A parabolic quantum dot with Rashba coupling in a magnetic field

An electron in the continuum plane has H = ½π² + 4.5r² + (σ_xπ_y − σ_yπ_x), with π = p + 1.25(−y, x) for a field B = 2.5, Pauli matrices σ and ħ = m = e = 1. Enclose E, the lowest level with J = L_z + σ_z/2 = 3/2.

Bounds, including intermediate ones, are rounded outwards (lower ones down, upper ones up). Relative gaps and percentages come from the printed numbers.

The Fock–Darwin frequencies are Ω = √(9 + 1.5625) = 3.25 and Ω ± B/2 = 4.5 and 2. With n₊ and n₋ circular quanta, L_z = n₊ − n₋ and the energy is 3.25 + 4.5n₊ + 2n₋. The coupling raises n₊ while turning ↑ to ↓, with the squared element (1·4.5)²(n₊ + 1)/3.25 = (81/13)(n₊ + 1), and raises n₋ while turning ↓ to ↑, with (16/13)(n₋ + 1). The sector is a chain with energies aᵢ and bonds bᵢ from i to i + 1:
i | n₊, n₋, spin | aᵢ | bᵢ²
0 | 1, 0, ↑ | 7.75 | 162/13
1 | 2, 0, ↓ | 12.25 | 16/13
2 | 2, 1, ↑ | 14.25 | 243/13
3 | 3, 1, ↓ | 18.75 | 32/13
4 | 3, 2, ↑ | 20.75 | 324/13
5 | 4, 2, ↓ | 25.25 | 48/13
6 | 4, 3, ↑ | 27.25 | 405/13
7 | 5, 3, ↓ | 31.75 | 64/13

Read as a gauge field, the coupling costs 1, and the diamagnetic inequality gives H ≥ 3 − 1 = 2. Completing a square on each mode instead leaves 3.25 − 18/13 for ↑ and 3.25 − 8/13 for ↓, so H ≥ 97/52.

Cutting the chain gives upper bounds. For lower bounds, Cauchy–Schwarz trades each bond b of the tail for shifts −w and −b²/w of its two sites. If the tail then stays above ε, there are at most as many levels below ε as negative pivots dᵢ = aᵢ − ε − bᵢ²/dᵢ₊₁.

Keep 3 sites, with w alternating between 1.5 and 0.19 from b₂ on. Site 3 becomes 18.75 − 0.19 − (243/13)/1.5 ≥ 6.0984, and site 4 becomes 20.75 − 1.5 − (32/13)/0.19 ≥ 6.2945. Every two sites these rise by 2.3 and 0.022. At ε = 5.7723:
  d₂ = 8.4777 − 1.5 ≈ 6.9777
  d₁ = 6.4777 − (16/13)/6.9777 ≈ 6.301314
  d₀ = 1.9777 − (162/13)/6.301314 ≈ 0.000090
With no negative pivots, E ≥ 5.7723. The plain cut at ε = 5.7798 has
  d₂ = 8.4702
  d₁ = 6.4702 − (16/13)/8.4702 ≈ 6.324894
  d₀ = 1.9702 − (162/13)/6.324894 ≈ −0.000037
With one negative pivot, E ≤ 5.7798.

Keep 6 sites, with w alternating between 0.19 and 1.3 from b₅ on. Site 6 becomes 27.25 − 1.3 − (48/13)/0.19 ≥ 6.51680161, and site 7 becomes 31.75 − 0.19 − (405/13)/1.3 ≥ 7.59550295. Every two sites these rise by 0.022 and 1.7. At ε = 5.77260349:
  d₅ = 19.47739651 − 0.19 ≈ 19.2873965
  d₄ = 14.97739651 − (324/13)/19.2873965 ≈ 13.68520153
  d₃ = 12.97739651 − (32/13)/13.68520153 ≈ 12.797527879
  d₂ = 8.47739651 − (243/13)/12.797527879 ≈ 7.0167778758
  d₁ = 6.47739651 − (16/13)/7.0167778758 ≈ 6.30199274882
  d₀ = 1.97739651 − (162/13)/6.30199274882 ≈ 0.00000000096
With no negative pivots, E ≥ 5.77260349. The plain cut at ε = 5.77260361 has
  d₅ = 19.47739639
  d₄ = 14.97739639 − (324/13)/19.477396 ≈ 13.6978066
  d₃ = 12.97739639 − (32/13)/13.6978066 ≈ 12.79769328
  d₂ = 8.47739639 − (243/13)/12.79769328 ≈ 7.016796633
  d₁ = 6.47739639 − (16/13)/7.016796633 ≈ 6.3019930977
  d₀ = 1.97739639 − (162/13)/6.3019930977 ≈ −0.0000000096
With one negative pivot, E ≤ 5.77260361.

In exact arithmetic, with gaps relative to the oscillator energy 3.25:
sites | first w | lower | upper | relative gap | seconds
1 | 2 | 5.7 | 7.8 | 0.65 | 0.04
2 | 0.19 | 5.769 | 5.814 | 0.014 | 0.04
3 | 1.5 | 5.7723 | 5.7798 | 0.0023 | 0.04
4 | 0.19 | 5.77259 | 5.77273 | 4.3e-5 | 0.04
5 | 1.3 | 5.772603 | 5.772614 | 3.4e-6 | 0.04
6 | 0.19 | 5.77260349 | 5.77260361 | 3.7e-8 | 0.04

The eigenstate's weights on sites 0 to 5 are about 0.75613, 0.23725, 0.00593, 6.8e-4, 8.9e-6 and 6.0e-7 (uncertified). They give ⟨σ_z⟩ ≈ 0.524. Second-order perturbation theory from site 0 gives 7.75 − (162/13)/4.5 ≈ 4.981, which is below the best lower bound by 24% of 3.25.

The lowest level at six values of J:
J | without the coupling | lower | upper
3/2 | 7.75 | 5.77260 | 5.77261
1/2 | 3.25 | 2.10791 | 2.10792
−1/2 | 3.25 | 2.56059 | 2.56060
−3/2 | 5.25 | 4.14806 | 4.14807
−5/2 | 7.25 | 5.82147 | 5.82148
−7/2 | 9.25 | 7.54207 | 7.54208
Of these, J = 1/2 is the lowest. Any other J has n₊ ≥ 2 or n₋ ≥ 4, so its quanta carry at least 8. Completing squares with a share 0.4 of that energy absorbs the coupling, and leaves at least 3.25 + 0.6·8 + min(−(18/13)/0.4, −(8/13)/0.4) ≥ 4.588, so J = 1/2 is the ground state.